Keeping one direction of a positive remainder for a well between two plateaus

(a) A particle on the line has H = −d²/dx² + V with V = 8 tanh⁴x + 9 tanh x (ħ²/2m = 1). E₀ is its lowest energy. Compare V with a solvable potential, then improve that bound by the Cauchy–Schwarz inequality.
(b) As in (a), with V = 12 tanh⁴x + 9 tanh x.

Bounds are rounded outwards (lower ones down, upper ones up). Percentages come from the rounded numbers as printed.

(a) Put t = tanh x ∈ (−1, 1), so that t′ = 1 − t² and V = 8t⁴ + 9t, which tends to −1 on the left and 17 on the right.

With the Rosen–Morse potential V₀ = 12t² + 9t, H₀ has levels eₙ = 12 − (3 − n)² − (81/4)/(3 − n)² while 3 − n > 3√2/2, and a continuum from 3. It has φ = e^(−3x/2) sech³x at energy e₀ = 3/4 and a gap Δ = 9/4 above it. The remainder P = V − V₀ + 9/2 is nonnegative,
  V − V₀ + 9/2 = 8t⁴ − 12t² + 9/2 = 8(t² − 3/4)² ≥ 0
and dropping it gives E₀ ≥ 3/4 − 9/2 = −15/4.

Keep instead P ≥ |Pφ⟩⟨Pφ|/⟨P⟩ and H₀ ≥ e₀ + Δ(1 − |φ⟩⟨φ|). Their sum exceeds e₀ by at least the lower eigenvalue δ of a 2 × 2 matrix on the span of φ and Pφ, with trace Δ + ⟨P²⟩/⟨P⟩ and determinant Δ⟨P⟩. Averaging over the normalized φ², (n + 6)⟨tⁿ⁺¹⟩ = n⟨tⁿ⁻¹⟩ − 3⟨tⁿ⟩, so ⟨t²⟩ = 5/14, ⟨t⁴⟩ = 23/112, ⟨t⁶⟩ = 31/224 and ⟨t⁸⟩ = 13/128. Then
  ⟨P⟩ = ⟨8t⁴ − 12t² + 9/2⟩ = 23/14 − 30/7 + 9/2 = 13/7
  ⟨P²⟩ = ⟨64t⁸ − 192t⁶ + 216t⁴ − 108t² + 81/4⟩ = 13/2 − 186/7 + 621/14 − 270/7 + 81/4 = 167/28
  trace = 9/4 + (167/28)/(13/7) = 71/13 and determinant = 117/28
so E₀ ≥ −15/4 + δ = −15/4 + 71/26 − √((71/26)² − 117/28) > −2.830. From above, φ itself gives E₀ ≤ −15/4 + 13/7 = −53/28 < −1.892.

Take ψ = φ = e^(−3x) sech⁴x, so that ψ′/φ = −4t − 3. Averaging over the normalized φ², (n + 8)⟨tⁿ⁺¹⟩ = n⟨tⁿ⁻¹⟩ − 6⟨tⁿ⟩, so ⟨t⟩ = −3/4, ⟨t²⟩ = 11/18 and ⟨t⁴⟩ = 74/165. Then
  kinetic = ⟨16t² + 24t + 9⟩ = 88/9 − 18 + 9 = 7/9
  potential = ⟨8t⁴ + 9t⟩ = 592/165 − 27/4 = −2087/660
and E₀ ≤ 7/9 − 2087/660 = −4721/1980 < −2.384.

So −2.830 ≤ E₀ ≤ −2.384, a gap of 31% of the binding energy (1.42 below the continuum at −1). Numerically (uncertified) E₀ ≈ −2.4225. On the same scale the lower bounds −3.750 and −2.830 miss it by 93% and 29%, and the upper bounds −1.892 and −2.384 by 37% and 2.7%. The projection recovers 69% of what dropping P lost.

(b) Put t = tanh x ∈ (−1, 1), so that t′ = 1 − t² and V = 12t⁴ + 9t, which tends to 3 on the left and 21 on the right.

With the Rosen–Morse potential V₀ = 12t² + 9t, H₀ has levels eₙ = 12 − (3 − n)² − (81/4)/(3 − n)² while 3 − n > 3√2/2, and a continuum from 3. It has φ = e^(−3x/2) sech³x at energy e₀ = 3/4 and a gap Δ = 9/4 above it. The remainder P = V − V₀ + 3 is nonnegative,
  V − V₀ + 3 = 12t⁴ − 12t² + 3 = 12(t² − 1/2)² ≥ 0
and dropping it gives E₀ ≥ 3/4 − 3 = −9/4.

Averaging over the normalized φ², (n + 6)⟨tⁿ⁺¹⟩ = n⟨tⁿ⁻¹⟩ − 3⟨tⁿ⟩, so ⟨t²⟩ = 5/14, ⟨t⁴⟩ = 23/112, ⟨t⁶⟩ = 31/224 and ⟨t⁸⟩ = 13/128. Then
  ⟨P⟩ = ⟨12t⁴ − 12t² + 3⟩ = 69/28 − 30/7 + 3 = 33/28
  ⟨P²⟩ = ⟨144t⁸ − 288t⁶ + 216t⁴ − 72t² + 9⟩ = 117/8 − 279/7 + 621/14 − 180/7 + 9 = 135/56
  trace = 9/4 + (135/56)/(33/28) = 189/44 and determinant = 297/112
so E₀ ≥ −9/4 + δ = −9/4 + 189/88 − √((189/88)² − 297/112) > −1.503. From above, φ itself gives E₀ ≤ −9/4 + 33/28 = −15/14 < −1.071.

Take ψ = φ = e^(−2x) (sech x)^(7/2), so that ψ′/φ = −7t/2 − 2. Averaging over the normalized φ², (n + 7)⟨tⁿ⁺¹⟩ = n⟨tⁿ⁻¹⟩ − 4⟨tⁿ⟩, so ⟨t⟩ = −4/7, ⟨t²⟩ = 23/56 and ⟨t⁴⟩ = 83/336. Then
  kinetic = ⟨49t²/4 + 14t + 4⟩ = 161/32 − 8 + 4 = 33/32
  potential = ⟨12t⁴ + 9t⟩ = 83/28 − 36/7 = −61/28
and E₀ ≤ 33/32 − 61/28 = −257/224 < −1.147.

So −1.503 ≤ E₀ ≤ −1.147, a gap of 13% of the zero-point energy (2.67). Numerically (uncertified) E₀ ≈ −1.1903. On the same scale the lower bounds −2.250 and −1.503 miss it by 40% and 12%, and the upper bounds −1.071 and −1.147 by 4.5% and 1.6%. The projection recovers 70% of what dropping P lost.